Casimir inequalities for the spin-1 Heisenberg period-three chain

Each cell n ∈ ℤ has spins aₙ, bₙ and cₙ of length 1 (ħ = 1), and

H = Σₙ [4 aₙ·bₙ + 2 bₙ·cₙ + 3 cₙ·aₙ₊₁].

Bound the ground-state energy per cell, e, in exact rationals by adding angular momenta.

Bounds and percentage ranges are rounded outwards (lower ends down, upper ends up). The gap and percentages come from the printed bounds.

Averaged over n, let x = ⟨aₙ·bₙ⟩, y = ⟨bₙ·cₙ⟩ and z = ⟨cₙ·aₙ₊₁⟩, so that e = 4x + 2y + 3z. A block here is two groups of spins, with one coupling inside each and one between them. The pairs in a group of total length A add up to [A(A + 1) − Σs(s + 1)]/2, and groups of lengths A ≥ B have a scalar product in [−B(A + 1), AB]. A block's lowest level is a linear inequality on the means, and a linear program combines these.

Single bonds give x ≥ −2, y ≥ −2 and z ≥ −2, so e ≥ −8 − 4 − 6 = −18.

Blocks of three spins:
- b₁·(a₁ + c₁) ≥ −1×(2 + 1), so x + y ≥ −3 (the last optimum had −4).
- a₂·(c₁ + b₂) ≥ −1×(2 + 1), so x + z ≥ −3 (was −4).
- c₁·(b₁ + a₂) ≥ −1×(2 + 1), so y + z ≥ −3 (was −4).
Then e = (3/2)(x + y) + (5/2)(x + z) + (1/2)(y + z) ≥ −9/2 − 15/2 − 3/2 = −27/2 = −13.5. An optimal point is x = −3/2, y = −3/2, z = −3/2. Such blocks of four, five or six gain nothing in x, y and z alone.

All two-group blocks of up to six among seven consecutive spins (ordered a₁, b₁, c₁, a₂, …), with 18 unknowns, stay at −27/2.

From above, take products of blocks in which two groups at full length are coupled to their least total spin. The projection theorem gives the moments, and a bond between blocks has their product. Periods of 1, 2 and 3 cells were searched.
- Single spins, repeated every two cells: point a₁, c₁, b₂ up and b₁, a₂, c₂ down. Then x = −1, y = −1 and z = −1, so e ≤ −9.
- Pairs: nothing lower was found.
- Up to five spins, repeated every two cells: couple c₁ + b₂ (spin 2) with a₂ to total spin 1, pointing down, so that, for example, ⟨c₁·a₂⟩ = −3/2, ⟨cᶻ₁⟩ = −3/4 and ⟨aᶻ₂⟩ = 1/2; likewise c₂ + b₃ with a₃, pointing up. Then x = −3/2, y = −9/16 and z = −3/2, so e ≤ −93/8 = −11.625.

Numerically, locally translation-invariant density matrices on 7 spins certify e ≥ −12.845 (0.5 s for the best cluster tried), and a matrix-product state of bond dimension 32 certifies e ≤ −12.729 (0.6 s). The gap between the rational bounds −27/2 and −93/8 is 1.88, about 15% of |e| ≈ 12.729. By the numerical bounds, the rational lower bound's own error is 34 to 42% of that gap.

The matrix-product state has x = −1.513, y = −1.272 and z = −1.378 (uncertified). Its excess over −27/2 is the sum of each inequality's slack times its multiplier:

inequality | slack | multiplier | product
x + y ≥ −3 | 0.215 | 3/2 | 0.323
x + z ≥ −3 | 0.109 | 5/2 | 0.273
y + z ≥ −3 | 0.350 | 1/2 | 0.175

These products, from the rounded means, add up to 0.771.

With coupling J on the z bonds, e = 4x + 2y + Jz. The inequalities above give:

J | optimal x, y, z | e ≥
0 to 2 | −2, −1, −1 | −10 − J
2 to 6 | −3/2, −3/2, −3/2 | −9 − (3/2)J
6 to 16 | −1, −1, −2 | −6 − 2J